Bounds on the ionization energy: 9 electrons in 7 orbitals of Ni(CO)₄⁺ with its Ni–C8 bond stretched to 2.75 Å

Ni(CO)₄⁺, tetrahedral at the metal, with its Ni–C8 bond stretched from 1.76 to 2.75 Å. Bond lengths in Å: C4–O5, C6–O7 1.15. We keep 9 electrons in 7 localized ROHF/6-31G orbitals of the doublet, and freeze the other 74. Filled in the mean field: 1 = πz(C4–O5), 2 = π(C6–O7), 3 = d(Ni), 4 = d′(Ni). Half filled: 5 = d′′(Ni). Empty: 6 = π*(C6–O7), 7 = πz*(C4–O5).
H = Σ h_pq E_pq + ½ Σ (pq|rs) (E_pq E_rs − δ_qr E_ps), where E_pq = a†_p↑ a_q↑ + a†_p↓ a_q↓. It is defined by its integrals rounded to whole millihartree, with h_pq = h_qp and (pq|rs) = (qp|rs) = (rs|pq). Only the (pq|pq) of at least 1 and the others of size 15 or more are shown.
h11 = −2758, h22 = −2729, h33 = −4955, h44 = −5006, h55 = −4945, h66 = −2579, h77 = −2648, h13 = −27, h15 = 52, h17 = −152, h25 = 50, h26 = −147, h35 = 57, h36 = 146, h37 = −395, h46 = −51, h56 = −157, h57 = −175
(11|11) = 628, (11|22) = 125, (11|33) = 212, (11|44) = 212, (11|55) = 203, (11|66) = 140, (11|77) = 519, (22|22) = 620, (22|33) = 206, (22|44) = 203, (22|55) = 208, (22|66) = 527, (22|77) = 144, (33|33) = 889, (33|44) = 846, (33|55) = 840, (33|66) = 275, (33|77) = 299, (44|44) = 931, (44|55) = 856, (44|66) = 271, (44|77) = 296, (55|55) = 927, (55|66) = 277, (55|77) = 284, (66|66) = 561, (66|77) = 168, (77|77) = 553
(13|13) = 3, (15|15) = 2, (17|17) = 149, (23|23) = 1, (25|25) = 2, (26|26) = 155, (34|34) = 32, (35|35) = 34, (36|36) = 5, (37|37) = 31, (45|45) = 35, (46|46) = 1, (47|47) = 2, (56|56) = 7, (57|57) = 8, (67|67) = 1
(11|15) = 17, (11|17) = −115, (11|37) = −42, (11|57) = −24, (22|25) = 15, (22|26) = −112, (22|36) = 16, (22|56) = −20, (33|17) = 50, (33|26) = 47, (33|36) = −44, (33|37) = 119, (33|56) = 44, (33|57) = 50, (44|17) = 49, (44|26) = 46, (44|35) = −19, (44|36) = −42, (44|37) = 110, (44|46) = 15, (44|56) = 47, (44|57) = 50, (55|17) = 46, (55|26) = 47, (55|36) = −40, (55|37) = 112, (55|56) = 51, (55|57) = 59, (66|17) = 19, (66|26) = 15, (66|36) = 16, (66|37) = 18, (66|56) = −15, (77|17) = 19, (77|26) = 20, (77|37) = −37, (77|57) = −17
(13|17) = −18

Is the ionization energy above or below its value for a single configuration, with the other electrons frozen? Prove which, and then bound it from both sides. Only the spins named below are compared. The answer is for this Hamiltonian, not the real molecule. The exact low levels and their states were computed first, by diagonalization. No proof relies on them, but they were used to pose the problem, and help to choose where to start, which bounds to try or keep and when to stop. A ket such as |2u22du0⟩ is the normalized, spin-adapted configuration with those occupations n1, n2, …, where u and d are single electrons that raise and lower the running spin by ½ (Condon–Shortley phases, creators in orbital order). Numbers are shown rounded, so 0.00 need not be exactly zero, and bounds are rounded outwards. Any number whose inputs aren't all shown comes from unrounded values, and a list of the lowest or largest may stop within a tie.

Setting up
E₁ ≤ E₂ ≤ … are the levels of H on the 490 doublet configurations of 9 electrons.
Measure energies from ⟨2222u00|H|2222u00⟩ = −21488. The mean field of |2222u00⟩, F_pq = h_pq + Σ_r n_r [(pq|rr) − ½(pr|rq)], has F11 = −833, F22 = −835, F33 = −751, F44 = −746.5, F55 = −340.5, F66 = −40.5, F77 = −34, F13 = 33.5, F23 = −16, F56 = 25.5 and F57 = 30.5, with the rest at most 7.5 in size.
The lowest diagonal energies:
  |2222u00⟩ at 0
  ⟨222u200|H|222u200⟩ = F55 − F44 + ½(55|55) − (44|55) + ½(45|45) = −340.5 + 746.5 + ½·927 − 856 + ½·35 = 31 (d′(Ni) → d′′(Ni))
  ⟨22u2200|H|22u2200⟩ = F55 − F33 + ½(55|55) − (33|55) + ½(35|35) = −340.5 + 751 + ½·927 − 840 + ½·34 = 51 (d(Ni) → d′′(Ni))
  |2u22du0⟩ at 348, |u222d0u⟩ at 357.5
E⁺₁ ≤ E⁺₂ ≤ … are the levels of H on the 588 triplet configurations of 8 electrons.
The lowest diagonal energies:
  ⟨222uu00|H|222uu00⟩ = −F44 − ½(45|45) = 746.5 − ½·35 = 729 (d′(Ni) ionized)
  ⟨22u2u00|H|22u2u00⟩ = −F33 − ½(35|35) = 751 − ½·34 = 734 (d(Ni) ionized)
  |22uu200⟩ at 773, |u222u00⟩ at 832
The ionization energy is E⁺₁ − E₁. Taking an electron from orbital 4, to make |222uu00⟩, gives the frozen value 729.

Second-order estimates
A configuration with coupling r that lies Δ higher should lower a state by the gain √(Δ²/4 + r²) − Δ/2 ≈ r²/Δ. Summed gains steer the work but prove nothing:
  E₁ from |2222u00⟩: 0 − 24 for |2022u20⟩ (r = 155, Δ = 972) − 22 for |0222u02⟩ (r = 149, Δ = 1001) − 0.55 for |2202u02⟩ (r = 31, Δ = 1742) − 1.2 for the rest = −48
  E⁺₁ from |222uu00⟩: 729 − 28 for |202uu20⟩ (r = 155, Δ = 837) − 26 for |022uu02⟩ (r = 149, Δ = 835) − 14 for |22uuu0d⟩ (r = −115.5, Δ = 970) − 54 for the rest = 607

So try to prove E⁺₁ − E₁ < 729, which takes an upper bound on E⁺₁ and a lower bound on E₁.

A trial state for E⁺₁
Let ψ be the normalized lowest state in a trial space of selected configurations, with the mean μ (an upper bound), the residual r = (H − μ)ψ and the variance σ² = |r|². Select |222uu00⟩. Then μ = 729.0 and σ² = 88600. Each addition cancels its share of σ², but brings new residuals.
Candidates to add:
  |22uu200⟩: r = 22, Δ = 44, gain 9.1, share 0.5%
  |22uuu0d⟩ (d(Ni) → πz*): r = −115.5, Δ = 970, gain 14, share 15%
  |22udu0u⟩: r = −83, Δ = 1030, gain 6.6, share 8%
  |2u2uud0⟩: r = −54, Δ = 412, gain 7.0, share 3%
  |202uu20⟩ (π² → π*²): r = 155, Δ = 837, gain 28, share 27%
  |u22uu0d⟩: r = −56.6, Δ = 403, gain 7.8, share 4%
  |u22du0u⟩: r = −34, Δ = 285, gain 4.0, share 1%
  |022uu02⟩ (πz² → πz*²): r = 149, Δ = 835, gain 26, share 25%
This step's goal is to bring the upper bound on E⁺₁ below 633.3. Steps of up to six configurations were tried, but the best of each size falls short of that. Add all but |22uu200⟩ and |u22du0u⟩, the best six of these for μ. Then μ = 639.0 and σ² = 20100. Choosing by gain gives μ = 642.3, σ² = 26700.

A lower bound on E₁
The bootstrap bounds an operator from below by writing it, at fixed electron number and spin, as a constant plus spin-summed squares |O|² = O†O of combinations of aa, a†a† or a†a (the P, Q and G conditions). Its certificates are checked exactly but not printed. The bootstrap of H itself gives E₁ ≥ −55.9. Below, P†_pq creates a normalized singlet pair. In |2222u00⟩ the squares add up to 55.9, with 12 from densities, 5 from spin densities, 23 from hole pairs and the rest from electron pairs. That includes 11 from 383|P†_22 + 0.2P†_66 + …|² and 11 from 369|P†_11 + 0.2P†_77 + 0.2P†_33 + …|².

Hence E⁺₁ − E₁ ≤ 639 + 55.9 = 694.9, which is below 729. The frozen value is too high.

Looking for a gap above E⁺₁
The exact E⁺₂ is within 20 of E⁺₁, too close for a useful gap. The bootstrap with a penalty was tried, for E⁺₂, E⁺₃ or E⁺₄, but gave no useful gap above the exact levels. So give up on Temple's bound for E⁺₁.

A lower bound on E⁺₁
The bootstrap of H itself, which was solved earlier, gives E⁺₁ ≥ 599.2. In |222uu00⟩ the squares add up to 129.8, with 42 from densities, 6 from spin densities, 28 from hole pairs and the rest from electron pairs. That includes 35 from 85|(n1 − 2) − 0.9(n5 − 1) + 0.9(n2 − 2) + 0.8n7 − 0.2E_73 + 0.5 + …|² and 12 from 435|P†_22 − 0.2P†_26 + 0.2P†_66 + …|².

Improving the trial state for E⁺₁
The largest |r| are 52 on |002uu22⟩, 47 on |222u00u⟩ and 44 on |222u0u0⟩. Totals above each cut:
  above 30: seven configurations, gain 9.8, share 63%
  above 20: 13 configurations, gain 15, share 81%
  above 10: 25 configurations, gain 21, share 95%
  above 5: 38 configurations, gain 21, share 98%
Add all above 10, and then any whose new residuals are above it, which takes the trial space from seven to 53 configurations. Then μ = 610.0 and σ² = 2200.

A trial state for E₁
Select |2222u00⟩. Then μ = 0.0 and σ² = 48400.
Candidates to add:
  |2202u02⟩: r = 31, Δ = 1742, gain 0.55, share 2%
  |2022u20⟩ (π² → π*²): r = 155, Δ = 972, gain 24, share 50%
  |0222u02⟩ (πz² → πz*²): r = 149, Δ = 1001, gain 22, share 46%
Add |2022u20⟩ and |0222u02⟩, the best two of these for μ. Then μ = −44.85 and σ² = 6160.
Candidates to add:
  |2202u02⟩ (d(Ni)² → πz*²): r = 0.979·31 − 0.14·3 = 30, Δ = 1787, gain 0.50, share 15%
  |2u22ud0⟩ (π → π*): r = 0.149·154.3 + 0.979·1.2 = 24.2, Δ = 551, gain 1.1, share 10%
  |2u22du0⟩: r = 0.15·89 + 0.979·0.71 = 14, Δ = 393, gain 0.50, share 3%
  |20222u0⟩: r = 0.979·12 + 0.15·64 = 21.3, Δ = 1378, gain 0.33, share 7%
  |u222u0d⟩ (πz → πz*): r = 0.14·165 = 23.1, Δ = 555, gain 0.96, share 9%
  |u222d0u⟩: r = 0.139·94 − 0.979·1.4 = 11.7, Δ = 402, gain 0.34, share 2%
  |022220u⟩ (πz² → d′′(Ni) πz*): r = 0.979·13 + 0.14·78 = 23.6, Δ = 1415, gain 0.39, share 9%
  |0022u22⟩ (πz² π² → π*² πz*²): r = −0.15·149 − 0.14·155 = −44, Δ = 2052, gain 0.94, share 31%
Add all but |2u22du0⟩ and |u222d0u⟩, the best six of these for μ. Then μ = −49.198 and σ² = 1340. Choosing by gain gives μ = −49.1, σ² = 1720.
The largest |r| are 14 on |22u2002⟩, 9.1 on |u022u2d⟩ and 9.1 on |2u22du0⟩. Totals above each cut:
  above 10: one configuration, gain 0.11, share 14%
  above 5: 14 configurations, gain 0.87, share 69%
  above 3: 28 configurations, gain 1.2, share 87%
  above 2: 42 configurations, gain 1.3, share 93%
Add all above 3, and then any whose new residuals are above it, which takes the trial space from nine to 45 configurations. Then μ = −50.48 and σ² = 200.

Result
E⁺₁ lies in [599.2, 610] and E₁ lies in [−55.9, −50.4]. So the difference, E⁺₁ − E₁, is between 599.2 + 50.4 = 649.6 and 610 + 55.9 = 665.9, or in [17.67, 18.13] eV. Diagonalization gives E⁺₁ − E₁ = 658.8 (computed).

A second case: 5 electrons in 4 orbitals of Ni(CO)₄⁺ with its Ni–C8 bond stretched to 3.20 Å

Ni(CO)₄⁺, tetrahedral at the metal, with its Ni–C8 bond stretched from 1.76 to 3.20 Å. Bond lengths in Å: C8–O9 1.15. We keep 5 electrons in 4 localized ROHF/6-31G orbitals of the doublet, and freeze the other 78. Filled in the mean field: 1 = sp(C8), 2 = π(C8–O9). Half filled: 3 = d(Ni). Empty: 4 = π*(C8–O9).
Now H has these integrals:
h11 = −2309, h22 = −2258, h33 = −1451, h44 = −1970, h24 = −82
(11|11) = 635, (11|22) = 369, (11|33) = 191, (11|44) = 507, (22|22) = 631, (22|33) = 131, (22|44) = 523, (33|33) = 928, (33|44) = 155, (44|44) = 568
(12|12) = 21, (14|14) = 76, (24|24) = 149
(11|24) = 110, (22|24) = −118, (33|24) = 19, (44|24) = 21
(12|14) = 38

In these orbitals, do 6 electrons lie lower than 5? Prove the answer, and then bound the difference from both sides. Only the spins and symmetries named below are compared. Again the exact levels and states were used to pose the problem, and help to choose the symmetry, where to start, which bounds to try or keep and when to stop.

Setting up
E₁ ≤ E₂ ≤ … are the levels of H on the 20 doublet configurations of 5 electrons.
Measure energies from ⟨22u0|H|22u0⟩ = 2h11 + 2h22 + h33 + (11|11) + (22|22) + 4(11|22) + 2(11|33) + 2(22|33) − 2(12|12) = −2·2309 − 2·2258 − 1451 + 635 + 631 + 4·369 + 2·191 + 2·131 − 2·21 = −7241. The mean field of |22u0⟩ has F11 = −766, F22 = −779, F33 = −343 and F44 = 20, with the rest at most 1 in size.
The lowest diagonal energies:
  |22u0⟩ at 0
  ⟨u2du|H|u2du⟩ = F44 − F11 − (11|44) + ½(14|14) = 20 + 766 − 507 + ½·76 = 317 (sp(C8) → π*)
  ⟨2udu|H|2udu⟩ = F44 − F22 − (22|44) + ½(24|24) = 20 + 779 − 523 + ½·149 = 350.5 (π → π*)
Every term of H conserves the parity of n3 and of n1. E⁻₁ ≤ E⁻₂ are the levels of H on the 2 singlet configurations of 6 electrons with n3 odd and n1 even.
The diagonal energies:
  ⟨22ud|H|22ud⟩ = F44 = 20 (π* added)
  ⟨2ud2|H|2ud2⟩ = 2F44 − F22 + (44|44) − 2(22|44) + (24|24) = 2·20 + 779 + 568 − 2·523 + 149 = 490 (π → π*²)

Solving for E⁻₁
With |22ud⟩ at 20, |2ud2⟩ at 490 and their coupling −22, E⁻₁ = 255 − √(235² + 22²) lies in [18.97, 18.98].

Second-order estimates
  E₁ from |22u0⟩: 0 − 22 for |20u2⟩ (r = 149, Δ = 1003) − 6.4 for |02u2⟩ (r = 76, Δ = 899) − 0.0030 for |2uud⟩ (r = −1.22, Δ = 499.5) − 0.0014 for the rest = −28

So try to prove E₁ − E⁻₁ < 0, which takes an upper bound on E₁.

A trial state for E₁
Select |22u0⟩. Then μ = 0.0 and σ² = 28000.

Hence E₁ − E⁻₁ ≤ 0 − 18.97 = −18.97, which is below 0. The singlet of 6 electrons is unbound with respect to the doublet of 5.

A lower bound on E₂
Bounds on E₂, E₃, E₄ and E₅ were sought with four model spaces from a greedy search, and the one below was picked for a wide gap, favouring fewer states to follow. Gershgorin's theorem, with positive weights w, comes from a square (w_g c_f ± w_f c_g)² in the amplitudes of each two coupled configurations. Outside a chosen model space, it puts H above the diagonal matrix G_f = H_ff − R_f/w_f, with R_f = Σ |H_fg| w_g over the others outside. If the model space has m configurations, then by min-max level m + 1 is at least the lowest row G_f.
Take |22u0⟩ as the model space. Equal weights give:
  |u2du⟩: 317 − (66 to |u2ud⟩ + 63 to |udu2⟩ + 43 to |uud2⟩) = 145
  |2udu⟩: 350.5 − (129 to |2uud⟩ + 99 to |20u2⟩ + 26.9 to |02u2⟩) = 95.6
The other 17 rows are at least 152. So E₂ ≥ 95. No weights can lift every row above a configuration's second-order energy, the lowest root of t = H_ff − Σ H_fg²/(H_gg − t), since each neighbour g needs w_g ≥ |H_fg| w_f/(H_gg − t). The lowest root, for |2uud⟩, is t = 499.5 − 129²/(350.5 − t) − 171²/(1003 − t) − 47²/(899 − t) = 264. The true limit for weights is 232 (computed), the lowest level outside the model space if every coupling is made negative. To reach a target t, start at w = 1 and keep raising each weight to the first whole number above R_f/(H_ff − t).
Take the target t = 220, which bisection finds to be the highest multiple of 20 that weights of up to 10 reach. Four rows fall short, the worst needing 172/97 = 1.8 for |u2du⟩, 255/130.5 = 2.0 for |2udu⟩ and 347/279.5 = 1.2 for |2uud⟩. The weights settle at 10 for |2udu⟩; 7 for |2uud⟩; 3 for |u2du⟩ and |20u2⟩; 2 for |u2ud⟩; 1 elsewhere. For example:
  |2udu⟩: 350.5 − (129·7 to |2uud⟩ + 99·3 to |20u2⟩ + 27 to |02u2⟩)/10 = 228
  |2uud⟩: 499.5 − (129·10 to |2udu⟩ + 171·3 to |20u2⟩ + 47 to |02u2⟩)/7 = 235
So E₂ ≥ 220. If the first level is E and the second is at least β > μ, then ⟨(H − E)(H − β)⟩ ≥ 0 gives Temple's bound E ≥ μ − σ²/(β − μ), whose last term is the loss. With β = 220, E₁ ≥ 0.0 − 28000/220 = −128. From here, aim for a window of at most 5 on E₁ − E⁻₁.

Improving the trial state for E₁
Candidates to add:
  |20u2⟩ (π² → π*²): r = 149, Δ = 1003, gain 22, share 79%
  |02u2⟩ (sp(C8)² → π*²): r = 76, Δ = 899, gain 6.4, share 21%
This step's goal is to bring the window on E₁ below 4.6. Steps of one configuration were tried first, but the best falls short of that. Add both. Then μ = −27.30 and σ² = 500. So E₁ ≥ −27.298 − 500/247 = −29.33.

Result
E₁ lies in [−29.33, −27.29] and E⁻₁ lies in [18.97, 18.98]. So the binding energy, E₁ − E⁻₁, is between −29.33 − 18.98 = −48.31 and −27.29 − 18.97 = −46.26, or in [−1.315, −1.258] eV. Diagonalization gives E₁ − E⁻₁ = −47.16 (computed). The diagonal energies of |22u0⟩ and |22ud⟩ alone give −20, which is too high by at least 26.